One electron on the bare nuclei of C₃H₈OSi (SMILES OC/C=C\[SiH3])

The 13 nuclei of C₃H₈OSi are fixed by this idealized Z-matrix, in bohr and degrees:
O1
C2 O1 2.7
C3 C2 2.85 O1 108
C4 C3 2.55 C2 129 O1 −120
Si5 C4 3.45 C3 130 C2 0
H6 O1 1.85 C2 107 C3 55
H7 C2 2.05 O1 108 H6 175
H8 C2 2.05 O1 108 H6 −70
H9 C3 2.05 C2 114 O1 65
H10 C4 2.05 C3 118 C2 180
H11 Si5 2.8 C4 109 C3 60
H12 Si5 2.8 C4 110 C3 180
H13 Si5 2.8 C4 110 C3 −60
One nonrelativistic electron in ℝ³ has H = −½Δ − Σ Zᵢ/rᵢ in atomic units. We enclose the deepest levels of this ion, C₃H₈OSi⁴⁷⁺.

Bounds are rounded outwards (lower ones down, upper ones up). Percentages come from the printed numbers.

Near a nucleus Z, the other 12 attract by Φ + U₁ + U₂ + …, where the multipole Uₗ has the angular mean square (Mₗrˡ)²/(2l+1), so M₁ is the field. Its 1s level should be near e = −Z²/2 − Φ. Distances are shown rounded, but all sums use them unrounded.
O1: Φ = 6/2.7 + 6/4.49 + 6/6.60 + 14/8.40 + 1/1.85 + 2×1/3.86 + 1/5.14 + 1/8.16 + 1/7.95 + 1/10.9 + 1/9.17 ≈ 7.834, so e ≈ −39.834. The fields, 0.82 from C2, 0.30 from C3, 0.29 from H6, 0.20 from Si5 and 8 more, combine to M₁ = 1.54; M₂ = 0.345 and M₃ = 0.166.
Si5: Φ = 8/8.40 + 6/6.58 + 6/5.45 + 6/3.45 + 1/7.87 + 1/7.99 + 1/5.84 + 1/7.24 + 1/4.63 + 3×1/2.8 ≈ 6.553, so e ≈ −104.553. The fields, 0.50 from C4, 0.20 from C3, 0.14 from C2, 0.13 from H11 and 8 more, combine to M₁ = 0.879; M₂ = 0.158 and M₃ = 0.074.

Cutting space into disjoint balls and their exterior, with Neumann conditions, lowers every level. For a nucleus alone in a ball of radius d, the slopes of hydrogen's regular s and p solutions at Zd give floors, in units of Z²: Si (d = 1) has its first two levels above −0.501×196 and −0.127×196; O (d = 1.1) has its first two levels above −0.501×64 and −0.151×64; C (d = 0.7) has no level under −0.522×36; H (d = 0.6) has no level under −2.557. In Si5's ball the others attract by at most Σ Z/(distance − 1) ≈ 8/7.40 + 6/5.58 + 6/4.45 + 6/2.45 + 1/6.87 + 1/6.99 + 1/4.84 + 1/6.24 + 1/3.63 + 3×1/1.8, which rounds up to 8.6. The exterior's potential is harmonic, so it is lowest on some ball's surface. For each ball, here are that attraction, the floors under its first two levels, and the floor under the potential on its surface.
ball | others | first | second | surface
O1 | 11.4 | −43.5 | −21.1 | −18.7
C2 | 13.4 | −32.2 | – | −22.0
C3, C4 | 13.5 | −32.3 | – | −22.1
Si5 | 8.6 | −106.8 | −33.5 | −22.6
H6 (the worst H) | 14.0 | −16.6 | – | −15.7
So at most 2 levels lie under ρ = −33.5, set by Si5's second level, and the ground energy is at least −106.8, against −1152 for the united atom. The balls tried give no ρ a full hartree above the 1s levels of C, so those aren't enclosed.

With that count, Temple's lower bound lies about σ²/(−33.5 − e) under the energy of a trial function with variance σ². A plain 1s has σ² ≈ M₁²/Z² + 9M₂²/2Z⁴ + 45M₃²/Z⁶. The factor 1 + Σ Uₗ(1/(lZ²) + r/((l+1)Z)), over l ≤ L, cancels those multipoles and gains about 9M₁²/4Z⁴ + 15M₂²/2Z⁶ + 525M₃²/8Z⁸.
O1: σ² ≈ 1.54²/64 + 0.345²/910 + 0.166²/5825 ≈ 0.037, and with every remainder bounded it is at most 0.038, costing 0.038/6.33 = 0.0060. Polarizing gains 0.0013 + 3.4×10⁻⁶ + 1.1×10⁻⁷, and leaves σ² ≤ 0.00020, 2.0×10⁻⁵, 1.4×10⁻⁵ for L = 1, 2, 3.
Si5: σ² ≈ 0.879²/196 + 0.158²/8537 + 0.074²/167323 ≈ 0.0039, and with every remainder bounded it is at most 0.0040, costing 0.0040/71.1 = 5.6×10⁻⁵. Polarizing gains 4.5×10⁻⁵ + 2.5×10⁻⁸ + 2.4×10⁻¹⁰, and leaves σ² ≤ 3.3×10⁻⁶, 4.9×10⁻⁸, 1.5×10⁻⁸ for L = 1, 2, 3.

Lehmann's method treats the 2 functions together: if (H−λ)(H−ρ) is negative on the span of m of them, m levels lie between λ and ρ. Terms between sites are bounded by Cauchy–Schwarz. This and Ritz's upper bounds take 0.2 s of interval arithmetic. The table has each level's enclosure without polarization, its widths before rounding as L grows, and the best enclosure.
level | near | L=0 | widths at L=1, 2, 3 | best | width/Φ
1 | Si5 | [−104.553545, −104.553488] | 5×10⁻⁸, 7×10⁻¹⁰, 2×10⁻¹⁰ | [−104.553534125, −104.553534123] | 3×10⁻⁸%
2 | O1 | [−39.8404, −39.8344] | 3×10⁻⁵, 3×10⁻⁶, 2×10⁻⁶ | [−39.835733, −39.835730] | 4×10⁻⁵%

To more digits O1's e is in [−39.8344231, −39.8344230], so level 2 lies between 0.00130 and 0.00131 below it. The balls' −106.8 was 2.1% too low.